Bounds on ground-state correlations in the t–J model on the pyrochlore lattice at n = 3/4

Spin-½ electrons move on an infinite three-dimensional lattice with sites A, B, C and D in each cell, and the operators c are projected so that no site is doubly occupied. Each cell's bonds, with the far end's cell offset in brackets, are A–B, A–C, A–D, B–C, B–D, C–D, B–A(1,0,0), C–A(0,1,0), D–A(0,0,1), B–D(1,0,−1), B–C(1,−1,0), C–D(0,1,−1). Each site has six bonds.

  H = Σ_bonds [−t T_ij + J(S_i·S_j − (1/4) n_i n_j)],

with T_ij = Σ_σ (c†_iσ c_jσ + h.c.), n_i = n_i↑ + n_i↓ and S_i the spin at i. Here t = 1 and J = 0.4. There are n = 3/4 electrons per site, or 3 per cell, and e is the ground-state energy per site. What can be proved about ⟨n(A000) n(B000)⟩ and ⟨T(A000,B000)⟩ and about other local means, in any ground state averaged over the translations and point symmetries of H? Sites are named by position, so B100 is site B of cell (1,0,0).

Bounds and proved ranges are rounded outwards (lower ends down, upper ends up), and a tiny safety margin can shift even round values. Percentages and ratios come from the printed numbers.

Averaging also over spin rotations changes none of the means bounded here. The state's expectation values (moments) have the given density, and obey four more kinds of constraint. Minimizing and maximizing a mean over all symmetric moments that do so is a semidefinite program, whose dual certifies the range.

Positivity: ⟨O†O⟩ ≥ 0 for every O on one bond, and for all linear combinations of the following. Operators are taken from windows: those of radius 0 to 2, counted in bonds, around the sites A000 B000 C000 hold 3, 13 and 43 sites. The largest supplies c_i. That of radius 1 supplies S_i; n_i; c†_i c_j; c_i c_j; ñ_i c_j; S_i c_j; S_i S_j. Here a pair i, j is a bond; ñ_i = n_i − 2/3. Adjoints and all spin components are included. Positivity is also imposed for all O on the sites A000 B000 C000 D000 A001. These involve 840 moments and give e ≥ −1.266.

Energy: a ground state lies below every trial state. Uncorrelated sites, filled at random, have energy −0.16875. A Fermi sea with one fixed spin direction on each site (a net spin of 0.12 per site, densities that differ by up to 0.33 on equivalent sites) gives e ≤ −0.699. Separate rods holding 17/24 of the bonds, in matrix-product states of bond dimension 120, give e ≤ −0.981. So the moments' energy is held below −0.981.

Stationarity: ⟨[H, O]⟩ = 0 for every number-conserving O. A search among O of low degree gave five independent equations with no new moments, raising the bound to −1.265.

Stability: the state is a ground state of H − μN for some chemical potential μ, so ⟨O†[H − μN, O]⟩ ≥ 0. This is imposed for linear combinations of one-site operators from the window of radius 1. Since μ is unknown, they have to conserve N. For Hermitian O it is the sum rule ⟨[O, [H, O]]⟩ ≥ 0:
  O = n(A000) gives 6⟨T(A000,B000)⟩ ≥ 0;
  O = Sᶻ(A000) gives 1.5⟨T(A000,B000)⟩ − 1.6⟨S(A000)·S(B000)⟩ ≥ 0.

The table has the proved ranges as constraints are added, and then as some are weakened again.
constraints | ⟨n(A000) n(B000)⟩ | ⟨T(A000,B000)⟩ | seconds
single bonds and energy | 0.499 to 0.734 | 0.033 to 0.501 | <0.1
positivity and energy | 0.508 to 0.634 | 0.208 to 0.321 | 11
+ stationarity | 0.513 to 0.634 | 0.208 to 0.321 | 11
+ stability | 0.513 to 0.634 | 0.208 to 0.321 | 8
all four, with the mean-field ceiling −0.699 | 0.505 to 0.694 | 0.107 to 0.321 | 8
no energy ceiling | 0.499 to 0.751 | −0.001 to 0.321 | 5
no energy ceiling and no stability | 0.499 to 0.751 | −0.335 to 0.321 | 6
For ⟨n(A000) n(B000)⟩, stationarity narrows the range by 4.0%. With no ceiling it is 2.1 times as wide. For ⟨T(A000,B000)⟩, stationarity leaves the range as it is. With no ceiling it is 2.8 times as wide, and there stability cuts 51% of the range.

With all constraints, the proved ranges are these, beside uncertified values.
mean | bonds apart | proved range | best trial state | mean field
⟨T(A000,B000)⟩ | 1 | 0.208 to 0.321 | 0.239 | 0.167
⟨T(B000,A010)⟩ | 2 | −0.238 to 0.161 | −0.037 | −0.057
⟨T(A000,A010)⟩ | 2 | −0.335 to 0.288 | −0.020 | −0.052
⟨S(A000)·S(B000)⟩ | 1 | −0.141 to 0.039 | −0.085 | −0.031
⟨S(B000)·S(A010)⟩ | 2 | −0.257 to 0.134 | 0.0002 | −0.029
⟨S(A000)·S(A010)⟩ | 2 | −0.433 to 0.169 | 0.001 | 0.145
⟨n(A000) n(B000)⟩ | 1 | 0.513 to 0.634 | 0.547 | 0.542
⟨n(A000) n(A010)⟩ | 2 | 0.499 to 0.682 | 0.558 | 0.582
⟨n(B000) n(A010)⟩ | 2 | 0.499 to 0.655 | 0.558 | 0.552

The sign of the spin correlation is left open for ⟨S(A000)·S(B000)⟩, ⟨S(B000)·S(A010)⟩ and ⟨S(A000)·S(A010)⟩. The ranges exclude the mean-field value of ⟨T(A000,B000)⟩. The energy itself is known to 35% of the 0.812 gained over the uncorrelated sites: −1.265 ≤ e ≤ −0.981.